Bounds on the magnetization curve of the spin-1/2 Heisenberg antiferromagnet on the star lattice, J = (1, 3/4)

Spins 1/2 sit on the infinite star lattice (3.12²). Its 2D cell has six sites (A1 to A6), and A6(0,−1) is A6 shifted by (0,−1) cells. Each cell's nine bonds form two symmetry classes:
class 1, J₁ = 1: A1–A2, A1–A3, A2–A3, A4–A5, A4–A6, A5–A6 (making triangles)
class 2, J₂ = 3/4: A1–A6(0,−1), A2–A4, A3–A5(−1,0) (making dimers)
H = Σ J Sᵢ·Sⱼ − h Σ Sᶻᵢ counts each bond once, with ħ = 1. Bound the ground-state energy per site e at every h ≥ 0, and the field h* at which all spins become polarized.

Decimal bounds and ranges are rounded outwards (lower ends down, upper ends up). Gaps and the trial energy's size come from the rounded bounds.

Let c₁, c₂ be the mean of ⟨S·S⟩ over each class, and m that of ⟨Sᶻ⟩. Then e = c₁ + (3/8)c₂ − hm. A piece with total spin T has Tᶻ ≤ T, so any rising line under its levels, plotted against T, is an operator inequality in Tᶻ. Averaged over the piece's symmetry copies, it holds for these means in any state. S₁, S₂, … are a piece's spins as listed, and a sum of spins shares its letter with its quantum number.

The bond A1–A2 has levels −3/4, 1/4 at T = 0, 1, so c₁ ≥ max[−3/4, 2m − 3/4].
The bond A1–A6(0,−1) likewise gives c₂ ≥ max[−3/4, 2m − 3/4].
(a) On the triangle {A1, A2, A3}, T = S₁+S₂+S₃ gives S₁·S₂ + S₁·S₃ + S₂·S₃ = (1/2)T(T+1) − 9/8. Its lowest level for each T is −3/4, 3/4 at T = 1/2, 3/2, and Tᶻ averages to 3m. So
  3c₁ ≥ max[−3/4, (9/2)m − 3/2].
(b) On the tailed triangle {A1, A6(0,−1), A2, A3}, K = S₃+S₄, L = S₂+K and T = S₁+L give 2S₁·L + S₃·S₄ = T(T+1) − L(L+1) + (1/2)K(K+1) − 3/2. Its lowest level for each T is −9/4, −9/4, 7/4 at T = 0, 1, 2, and Tᶻ averages to 4m. So
  5c₁ + 2c₂ ≥ max[−9/4, 16m − 25/4].

Minimizing e under these, with c₁ ≤ 1/4, c₂ ≤ 1/4 and |m| ≤ 1/2, gives a broken line:
h | optimal c₁, c₂ | optimal m | e ≥
0 to 3/4 | −1/4, −1/2 | 1/8 | −7/16 − (1/8)h
3/4 to 9/4 | −1/4, −5/12 | 1/6 | −13/32 − (1/6)h
above 9/4 | 1/4, 1/4 | 1/2 | 11/32 − (1/2)h
As e is concave in h, and its slope is at least −1/2, only the corners need proof, each by a positive combination of the inequalities:
  h = 0: e = (1/16)c₁ + (3/16)(5c₁ + 2c₂) ≥ −1/64 − 27/64 = −7/16
  h = 3/4: e = (3/8)(c₂ − 2m) + c₁ ≥ −9/32 − 1/4 = −17/32
  h = 9/4: e = (3/8)(c₂ − 2m) + (1/2)(2c₁ − 3m) ≥ −9/32 − 1/2 = −25/32

Trial states give upper bounds. In the cone state the spins have azimuth 0° at A1, 120° at A2, 240° at A3, 300° at A4, 60° at A5, 180° at A6 in every cell, and one polar angle θ. So e ≤ −(7/32) sin²θ + (11/32) cos²θ − (1/2)h cos θ, which is least at cos θ = (4/9)h, up to 1.
State 1 has each class-2 bond at its lowest level with T = Tᶻ = 0: c₁ = 0, c₂ = −3/4 and m = 0, so e ≤ −9/32.
State 2 has each class-1 triangle at its lowest level with T = Tᶻ = 1/2, shared equally by its sites: c₁ = −1/4, c₂ = 1/36 and m = 1/6, so e ≤ −23/96 − (1/6)h.
State 3 has all spins up: c₁ = 1/4, c₂ = 1/4 and m = 1/2, so e ≤ 11/32 − (1/2)h.

The pieces are added one at a time below. Gaps are relative to 0.281, the size of the trial energy at h = 0. The last column is what the inequalities allow once e is at most the trial energy, before that is rounded.
h | e ≥ from bonds | with (a) | with (b) | e ≤ | gap | m over its saturated value
0 | −1.032 | −0.532 | −0.438 | −0.281 (state 1) | 56% | ≤ 0.45
0.5 | −1.032 | −0.532 | −0.500 | −0.322 (state 2) | 63% | ≤ 0.53
1 | −1.032 | −0.573 | −0.573 | −0.406 (state 2) | 59% | ≤ 0.60
1.5 | −1.032 | −0.657 | −0.657 | −0.489 (state 2) | 60% | 0.06 to 0.78
2 | −1.032 | −0.740 | −0.740 | −0.663 (cone) | 27% | 0.22 to 0.95

Above h = 9/4 the lower bound equals the polarized state's energy, so h* ≤ 9/4 = 2.25. The cone is lower than that state up to h = 9/4. So h* = 9/4 exactly.